Is there a gap in a qubit chain with the move 0001 ↔ 0011 ↔ 1101?

Each site of an infinite chain has the states |0⟩, |1⟩, and H = Σhᵢ, where hᵢ acts on 4 consecutive sites as P₁ + P₂, with orthogonal projectors on
P₁: 2|0001⟩ − |0011⟩ − |1101⟩
P₂: |0111⟩
Bound Δ, the infimum of the positive spectrum over all finite defects and domain walls between zero-energy states.

All bounds are rounded outwards (lower ones down, upper ones up). The percentage width comes from the printed bounds, as does the percentage after “at least”, which is rounded down.

Up to period 3, the repeating patterns on which no term acts are 0, 1, 01 and 001.

Upper bounds. H maps a finite defect in such patterns only to other shapes and positions of it, and any positive level among these is at least Δ (z is the Bloch phase per step, tried at ±1). A search of hundreds of defects for low levels gave these examples:
- …1010 001 000…, …1010 011 000… and …0101 1101 000… form a closed class, which stays in place. On it 6H = [[4,−2,−2], [−2,1,1], [−2,1,7]]. Here there is 1 zero mode, and the next level is (6 − √6)/6 ≤ 0.5918.
- …0101 101 000…, …1010 0001 000…, …1010 0011 000…, …1010 0111 000… and …0101 11011 000… form a closed class, which stays in place. On it 6H = [[1,−2,1,0,0], [−2,4,−2,0,0], [1,−2,5,−2,−2], [0,0,−2,7,1], [0,0,−2,1,7]]. Here there is 1 zero mode, and the next level is 1/3.
- …0101 100001 000… belongs to a closed class of 47 shapes, which stays in place. Here there are 5 zero modes, and the next level is at most 0.2235.
- …000 1010… reaches more than 1000 shapes. Keeping 3, 10, 40, 200, 1000 of them, always adding the narrowest neighbour (widths up to 2, 4, 6, 9, 11), and minimizing ⟨H²⟩/⟨H⟩, which ignores zero modes, gives Δ ≤ 0.361, 0.259, 0.222, 0.185, 0.167, the last at z = 1.

On 5 sites, h₁+h₂ splits the strings on which it acts into connected classes:
00001 00011 00111 01101 11011: [[4,−2,0,−2,0], [−2,5,−2,1,−2], [0,−2,7,0,1], [−2,1,0,1,0], [0,−2,1,0,1]]/6, characteristic polynomial x²(x − 1)(18x² − 36x + 13), eigenvalues 0 (×2), (6 − √10)/6, 1, (6 + √10)/6
00010 00110 11010 (and 1 more with this spectrum): [[4,−2,−2], [−2,1,1], [−2,1,1]]/6, eigenvalues 0 (×2), 1
01110 (and 2 more with this spectrum): 1

On 7 sites, h₁+h₂+h₃+h₄ has these classes:
the 21 strings connected to 0000001: eigenvalues 0 (×6), 0.329, 0.472, 0.514, 0.684, …
the 9 strings connected to 0000010 (and 1 more with this spectrum): characteristic polynomial x³(x − 1)(648x⁵ − 3888x⁴ + 8802x³ − 9432x² + 4775x − 906), eigenvalues 0 (×3), 0.495, 0.898, 1, 1.08, …
0000100 0001100 0011100 0110100 1101100 (and 1 more with this spectrum): [[4,−2,0,−2,0], [−2,5,−2,1,−2], [0,−2,7,0,1], [−2,1,0,1,0], [0,−2,1,0,1]]/6, characteristic polynomial x²(x − 1)(18x² − 36x + 13), eigenvalues 0 (×2), (6 − √10)/6, 1, (6 + √10)/6
0001000 0011000 1101000 (and 4 more with this spectrum): [[4,−2,−2], [−2,1,1], [−2,1,1]]/6, eigenvalues 0 (×2), 1
0010111 (and 11 more with this spectrum): 1
0100001 0100011 0100111 0101101 0111011: [[4,−2,0,−2,0], [−2,5,−2,1,−2], [0,−2,7,0,1], [−2,1,0,1,0], [0,−2,1,0,7]]/6, eigenvalues 0, 1/3, 1 (×2), 5/3
0100010 0100110 0111010 (and 2 more with this spectrum): [[4,−2,−2], [−2,1,1], [−2,1,7]]/6, characteristic polynomial x(6x² − 12x + 5), eigenvalues 0, (6 − √6)/6, (6 + √6)/6

Lower bounds. Let εₘ be the least nonzero level of m consecutive terms with open ends. Terms more than 3 apart commute, so their products are ≥ 0, and ‖h‖ ≤ 1. Squaring the block and adding its translates, as Knabe did, then gives Δ ≥ (mεₘ − 3²)/(m − 3), which no length below makes positive. More flexibly, a semidefinite program makes Σᵢⱼhᵢhⱼ/(m − |i − j|) − γΣhᵢ/m + Y⊗1 − 1⊗Y ≥ 0 on the block, where Y acts on the excited states of m − 1 terms, within each class of strings that they connect. Over all translates Y cancels and only distant products are missing, so H² ≥ γH and Δ ≥ γ.
m | largest matrix | εₘ ≥ | in the class of | unknowns in Y | γ | seconds
4 | 21 | 0.3289 | 0000001 | 45 | 0.0114 | 0.2
5 | 47 | 0.2647 | 00000001 | 210 | 0.0263 | 0.4
6 | 94 | 0.2589 | 010000001 | 1100 | 0.0482 | 2
7 | 191 | 0.2215 | 0000000001 | 5084 | 0.113 | 36
8 | 383 | 0.2019 | 00000000001 | – | not run | 0.4

What mattered at m = 6. Each version of that inequality is limited by a worst block state (uncertified), whose products at distance 0, 1, … add up to about the best γ, in units of its energy. With Y = 0 it has 3, 20, 20, 4, 30, 23% of its energy on successive terms, whereas Y forces equal shares.
version | % of its energy in the leading parts of h | products by distance | γ
Y = 0 | P₁: 93, P₂: 7 | 1.000, −0.487, 0.068, −0.703, 0.002, 0.001 | none
no products beyond distance 3 | P₁: 92, P₂: 8 | 1.0000, −0.4275, 0.1184, −0.6547 | 0.0361
full | P₁: 93, P₂: 7 | 1.0000, −0.4254, 0.1234, −0.6543, 0.0026, 0.0020 | 0.0482

So 0.113 ≤ Δ ≤ 0.167, a width of 32% of the upper bound. The level ε₈ exceeds Δ by at least 20%.